H₄³⁺ as a rectangle: a lower bound from the local energy, built term by term

An electron moves around these fixed nuclei, with positions (x, y, z) in bohr:
  1: charge 1 at (1.4, 1, 0)
  2: charge 1 at (1.4, −1, 0)
  3: charge 1 at (−1.4, 1, 0)
  4: charge 1 at (−1.4, −1, 0)
E is the ground-state energy. In atomic units, without the constant repulsion between the nuclei, H = −∇²/2 + V, where V is the sum over the nuclei of −(charge)/(distance from the nucleus). Write Δ for ∇².
A variational calculation with many Gaussians gives E ≈ −1.8843 (computed). The task is to prove a lower bound without a basis set.

Terms that are alike share a coefficient, and are written as sums:
  Σ is over all the nuclei
  Σ_K is over the pairs (1, 2) and (3, 4), 2.0 apart
  Σ_L is over the pairs (1, 3) and (2, 4), 2.8 apart
  Σ_M is over the pairs (1, 4) and (2, 3), 3.4 apart
Inside a sum, a is the electron's distance from the first nucleus and b from the second. So |∇a| = 1 and Δa = 2/a, and c = ∇a·∇b is the cosine of the angle between the directions to the two nuclei. Also r² = x² + y² + z².

The local energy of φ = exp(−S) is
  W = Hφ/φ = V + ΔS/2 − |∇S|²/2.
For any state ψ, integration by parts gives ⟨ψ|H − W|ψ⟩ = ∫|∇ψ − ψ∇φ/φ|²/2 ≥ 0, so E ≥ inf W (Barta's inequality). Here S must be finite inside the region. It may have cusps, but no kink across a surface, which would add a delta function to W. W is concave in the coefficients of S, so optimizing them is a convex problem with one constraint for each configuration, and only a few constraints are active. Adding a multiple of f to S changes W at the rate Δf/2 − ∇S·∇f. It can raise the best bound by at most its coefficient times the sum of these rates, weighted by the active constraints' Lagrange multipliers. Limits are for ε → 0⁺. Where W diverges, the constraint is that its leading coefficient is not negative, and the rates are those of that coefficient. The rates use the printed coefficients. Multipliers and optimized values are only computed. The multipliers add up to 1, apart from those where W diverges, and negligible ones are left out. “Proved” means that W ≥ the bound was verified for all configurations by interval arithmetic on boxes, with 1/r as a coordinate far away, and with each pole bounded through its coefficient. Proved bounds are rounded down, and the gaps and their percentages come from the bounds and E as printed.

Start with S = α Σ(a), a product of orbitals on all the nuclei. W's poles at the nuclei must not be negative, so α ≥ 1. But far away all the ∇a are parallel, so |∇S|² tends to at least 16, and the best bound is only −8. S needs each cusp only near its own nucleus.

Each new term comes from a scan of simple ones, with additive constants sized from the variational calculation. Every candidate in turn is added, with all the coefficients roughly optimized, and one is picked by how close its bound comes to the computed E, with a penalty for a long formula. The other candidates shown are sampled afterwards, favouring those that gain, but leaving out any that beat it or nearly tie. Pairs of the candidates shown are tried too, though some may be skipped. A pair is kept only if it looks clearly better than those tried that include the term picked and have no tiny coefficient. The search also tries dropping a term that it added earlier, or changing any additive constant in it. These tries are reported only when they are adopted.

Round 1. About 110 candidates are tried for a term βf, including these:
  f = Σ_L(ln(a² + b²)), Δf = Σ_L(12/(a² + b²) − 4a²/(a² + b²)² − 4b²/(a² + b²)² − 8abc/(a² + b²)²).
  f = Σ_L(ln(5 + (a − b)²)), Δf = Σ_L(4(a − b)/(a(5 + (a − b)²)) − 4(a − b)/(b(5 + (a − b)²)) + 4(1 − c)/(5 + (a − b)²) + 8(a − b)²(c − 1)/(5 + (a − b)²)²).
  f = Σ_M(1/(5 + ab)), Δf = Σ_M(−2a/(b(5 + ab)²) − 2b/(a(5 + ab)²) − 2c/(5 + ab)² + 2a²/(5 + ab)³ + 2b²/(5 + ab)³ + 4abc/(5 + ab)³).
  f = ln(5 + r²), Δf = 6/(5 + r²) − 4r²/(5 + r²)².
  f = ln(Σ(exp(−0.8a))), for which, with m for the sum, ∇m = Σ((−0.8 exp(−0.8a))∇a), Δm = Σ((0.64 − 1.6/a) exp(−0.8a)) and Δf = Δm/m − |∇m|²/m².
  f = Σ_L(ln(2 + (a − b)²)), Δf = Σ_L(4(a − b)/(a(2 + (a − b)²)) − 4(a − b)/(b(2 + (a − b)²)) + 4(1 − c)/(2 + (a − b)²) + 8(a − b)²(c − 1)/(2 + (a − b)²)²).
With all the coefficients optimized again:
  f | best β | bound
  Σ_L(ln(a² + b²)) | no gain (meaning under about 1% of what is left to gain)
  Σ_L(ln(5 + (a − b)²)) | −1.1 | −2.78
  Σ_M(1/(5 + ab)) | −14 | −2.30
  ln(5 + r²) | no gain
  ln(Σ(exp(−0.8a))) | −1.7 | −1.94
  Σ_L(ln(2 + (a − b)²)) | −0.71 | −3.48
Keep ln(Σ(exp(−0.8a))), so that S = α Σ(a) + β ln(Σ(exp(−0.8a))).
With β = −1.68 and α = 0.065, E ≥ −1.937 is proved, which leaves a gap of 0.053 to the computed E.
At the optimum, the active constraints are:
  (1) (0.61, 0, 0.76), 1.5 from nuclei 1 and 2: multiplier 0.68
  (2) (1.86, 1.18, 0), 0.49 from nucleus 1: multiplier 0.32

Round 2. About 110 candidates are tried for a term γf, including these:
  f = Σ(a²/(3 + a)), Δf = Σ(6/(3 + a) − 6a/(3 + a)² + 2a²/(3 + a)³).
  f = Σ_K((a − b)²/(a + b)²), Δf = Σ_K(4(a − b)/(a(a + b)²) − 4(a − b)/(b(a + b)²) + 4(1 − c)/(a + b)² − 4(a − b)²/(a(a + b)³) − 4(a − b)²/(b(a + b)³) + 12(1 + c)(a − b)²/(a + b)⁴).
  f = y²/(5 + r²)², Δf = 2/(5 + r²)² − 28y²/(5 + r²)³ + 24r²y²/(5 + r²)⁴.
  f = Σ_L(ln(0.5 + (a − b)²)), Δf = Σ_L(4(a − b)/(a(0.5 + (a − b)²)) − 4(a − b)/(b(0.5 + (a − b)²)) + 4(1 − c)/(0.5 + (a − b)²) + 8(a − b)²(c − 1)/(0.5 + (a − b)²)²).
With all the coefficients optimized again:
  f | rates at (1), (2) | weighted sum | best γ | bound
  Σ(a²/(3 + a)) | 0.96, −1.6 | 0.14 | 0.16 | −1.919
  Σ_K((a − b)²/(a + b)²) | 0.24, 0.11 | 0.20 | 0.028 | −1.932
  y²/(5 + r²)² | 0.028, −0.00060 | 0.019 | 0.95 | −1.921
  Σ_L(ln(0.5 + (a − b)²)) | −0.77, −1.9 | −1.1 | no gain
Keep Σ(a²/(3 + a)), so that S = α Σ(a) + β ln(Σ(exp(−0.8a))) + γ Σ(a²/(3 + a)).
With γ = 0.16, β = −1.82 and α = −0.058, E ≥ −1.921 is proved, which leaves a gap of 0.037.
At the optimum, the active constraints are:
  (1) (0.3, 0, 0), 1.5 from nuclei 1 and 2: multiplier 0.55
  (2) (2.14, 1.21, 0), 0.77 from nucleus 1: multiplier 0.45
  (3) (1.4 + ε, 1, 0), on nucleus 1: εW → α − 0.583β − 1 (to three digits), multiplier 0.14

Round 3. About 100 candidates are tried for a term δf, including these:
  f = Σ_M(1/(5 + ab)).
  f = ln(Σ(exp(−1.2a))), for which, with m for the sum, ∇m = Σ((−1.2 exp(−1.2a))∇a), Δm = Σ((1.44 − 2.4/a) exp(−1.2a)) and Δf = Δm/m − |∇m|²/m².
  f = Σ_K(ab/(a + b)), Δf = Σ_K(2a/(b(a + b)) + 2b/(a(a + b)) + 2c/(a + b) − 2a(2 + c)/(a + b)² − 2b(2 + c)/(a + b)² + 4ab(1 + c)/(a + b)³).
  f = y²/(5 + r²)².
  f = Σ_K(ln(2 + ab)), Δf = Σ_K(2a/(b(2 + ab)) + 2b/(a(2 + ab)) + 2c/(2 + ab) − a²/(2 + ab)² − b²/(2 + ab)² − 2abc/(2 + ab)²).
  f = Σ_M(ab/(3 + a + b)), Δf = Σ_M(2a/(b(3 + a + b)) + 2b/(a(3 + a + b)) + 2c/(3 + a + b) − 2a(2 + c)/(3 + a + b)² − 2b(2 + c)/(3 + a + b)² + 4ab(1 + c)/(3 + a + b)³).
  f = Σ_K(1/(5 + ab)), Δf = Σ_K(−2a/(b(5 + ab)²) − 2b/(a(5 + ab)²) − 2c/(5 + ab)² + 2a²/(5 + ab)³ + 2b²/(5 + ab)³ + 4abc/(5 + ab)³).
With all the coefficients optimized again:
  f | rates at (1), (2), (3) | weighted sum | best δ | bound
  Σ_M(1/(5 + ab)) | −0.033, 0.092, −0.14 | 0.0037 | 0.12 | −1.919
  ln(Σ(exp(−1.2a))) | −0.0150, 0.424, −1.05 | 0.036 | 0.33 | −1.909
  Σ_K(ab/(a + b)) | 0.38, −0.89, 1.0 | −0.052 | −0.018 | −1.919
  y²/(5 + r²)² | 0.039, 0.0029, 0 | 0.023 | 0.78 | −1.903
  Σ_K(ln(2 + ab)) | 0.62, −0.97, 1.0 | 0.045 | 0.035 | −1.919
  Σ_M(ab/(3 + a + b)) | 0.17, −0.55, 0.53 | −0.080 | −0.082 | −1.915
  Σ_K(1/(5 + ab)) | −0.042, 0.062, −0.080 | −0.0064 | −0.60 | −1.917
Keep y²/(5 + r²)², so that S = α Σ(a) + β ln(Σ(exp(−0.8a))) + γ Σ(a²/(3 + a)) + δy²/(5 + r²)².
With δ = 0.8, γ = 0.17, β = −1.84 and α = −0.072, E ≥ −1.9034 is proved, which leaves a gap of 0.019.
At the optimum, the active constraints are:
  (1) (0, 0.56, 0), 1.5 from nuclei 1 and 3: multiplier 0.57
  (2) (2.1, 1.4, 0), 0.81 from nucleus 1: multiplier 0.41
  (3) (0.6, 0, 0), 1.3 from nuclei 1 and 2: multiplier 0.02
  (4) (1.4 + ε, 1, 0), on nucleus 1: εW → α − 0.583β − 1 (to three digits), multiplier 0.13

Round 4. About 100 candidates are tried for a term ηf, including these:
  f = y²/√(0.5 + r²), Δf = −7y²/((0.5 + r²)√(0.5 + r²)) + 3r²y²/((0.5 + r²)²√(0.5 + r²)) + 2/√(0.5 + r²).
  f = x²/√(5 + r²), Δf = −7x²/((5 + r²)√(5 + r²)) + 3r²x²/((5 + r²)²√(5 + r²)) + 2/√(5 + r²).
  f = Σ_M(1/(5 + ab)).
  f = 1/Σ(a), for which, with m for the sum, ∇m = Σ((1)∇a), Δm = Σ(2/a) and Δf = 2|∇m|²/m³ − Δm/m².
  f = Σ_M((a − b)⁴), Δf = Σ_M(8(a − b)³/a − 8(a − b)³/b + 24(1 − c)(a − b)²).
  f = ln(Σ(1/(10 + a²))), for which, with m for the sum, ∇m = Σ((−2a/(10 + a²)²)∇a), Δm = Σ(8a²/(10 + a²)³ − 6/(10 + a²)²) and Δf = Δm/m − |∇m|²/m².
  f = Σ_L(1/(a² + b²)), Δf = Σ_L(−12/(a² + b²)² + 8a²/(a² + b²)³ + 8b²/(a² + b²)³ + 16abc/(a² + b²)³).
With all the coefficients optimized again:
  f | rates at (1), (2), (3), (4) | weighted sum | best η | bound
  y²/√(0.5 + r²) | −0.35, −0.40, 1.1, 0 | −0.34 | −0.012 | −1.9013
  x²/√(5 + r²) | 0.43, −1.1, 0.41, 0 | −0.20 | −0.011 | −1.9019
  Σ_M(1/(5 + ab)) | −0.031, 0.098, −0.038, −0.14 | 0.0036 | 0.16 | −1.9026
  1/Σ(a) | −0.040, 0.038, −0.050, −0.015 | −0.010 | −0.32 | −1.9007
  Σ_M((a − b)⁴) | 17, −160, 41, −160 | −76 | −0.00015 | −1.8952
  ln(Σ(1/(10 + a²))) | −0.148, 0.182, −0.173, 0 | −0.013 | −0.13 | −1.9012
  Σ_L(1/(a² + b²)) | −0.31, 0.10, −0.14, 0 | −0.14 | −0.049 | −1.8990
Keep Σ_M((a − b)⁴), so that S = α Σ(a) + β ln(Σ(exp(−0.8a))) + γ Σ(a²/(3 + a)) + δy²/(5 + r²)² + η Σ_M((a − b)⁴).
With η = −0.00015, δ = 0.88, γ = 0.166, β = −1.77 and α = −0.056, E ≥ −1.8958 is proved, which leaves a gap of 0.012.
At the optimum, the active constraints are:
  (1) (1.5, 0, 1), 1.4 from nuclei 1 and 2: multiplier 0.74
  (2) (0, 0.96, 0), 1.4 from nuclei 1 and 3: multiplier 0.25
  (3) (1.8, 1.4, 0), 0.57 from nucleus 1: multiplier 0.01
  (4) (1.4 + ε, 1, 0), on nucleus 1: εW → α − 0.583β − 163η − 1 (to three digits), multiplier 0.28

Round 5. About 100 candidates are tried for a term ζf, including these:
  f = Σ_K(1/(a + b)), Δf = Σ_K(−2/(a(a + b)²) − 2/(b(a + b)²) + 4(1 + c)/(a + b)³).
  f = x²y²/(0.5 + r²)², Δf = 2x²/(0.5 + r²)² + 2y²/(0.5 + r²)² − 44x²y²/(0.5 + r²)³ + 24r²x²y²/(0.5 + r²)⁴.
  f = x²y²/(2 + r²)³, Δf = 2x²/(2 + r²)³ + 2y²/(2 + r²)³ − 66x²y²/(2 + r²)⁴ + 48r²x²y²/(2 + r²)⁵.
  f = ln(Σ(exp(−2a))), for which, with m for the sum, ∇m = Σ((−2 exp(−2a))∇a), Δm = Σ((4 − 4/a) exp(−2a)) and Δf = Δm/m − |∇m|²/m².
With all the coefficients optimized again:
  f | rates at (1), (2), (3), (4) | weighted sum | best ζ | bound
  Σ_K(1/(a + b)) | 0.13, 0.0062, 0.25, −0.25 | 0.030 | 0.020 | −1.8947
  x²y²/(0.5 + r²)² | 0.16, 0.46, −0.29, 0 | 0.23 | 0.011 | −1.8931
  x²y²/(2 + r²)³ | 0.016, 0.037, −0.021, 0 | 0.021 | 0.18 | −1.8924
  ln(Σ(exp(−2a))) | 1.1, 0.70, −0.40, −2.0 | 0.43 | 0.0085 | −1.8930
Keep x²y²/(2 + r²)³, so that S = α Σ(a) + β ln(Σ(exp(−0.8a))) + γ Σ(a²/(3 + a)) + δy²/(5 + r²)² + η Σ_M((a − b)⁴) + ζx²y²/(2 + r²)³.
With ζ = 0.17, η = −0.0002, δ = 0.89, γ = 0.171, β = −1.761 and α = −0.0587, E ≥ −1.8926 is proved, which leaves a gap of 0.0083.

In all, S = −0.0587 Σ(a) − 1.761 ln(Σ(exp(−0.8a))) + 0.171 Σ(a²/(3 + a)) + 0.89y²/(5 + r²)² − 0.0002 Σ_M((a − b)⁴) + 0.17x²y²/(2 + r²)³
gives E ≥ −1.8926. The gap is 0.44% of the binding energy, −E.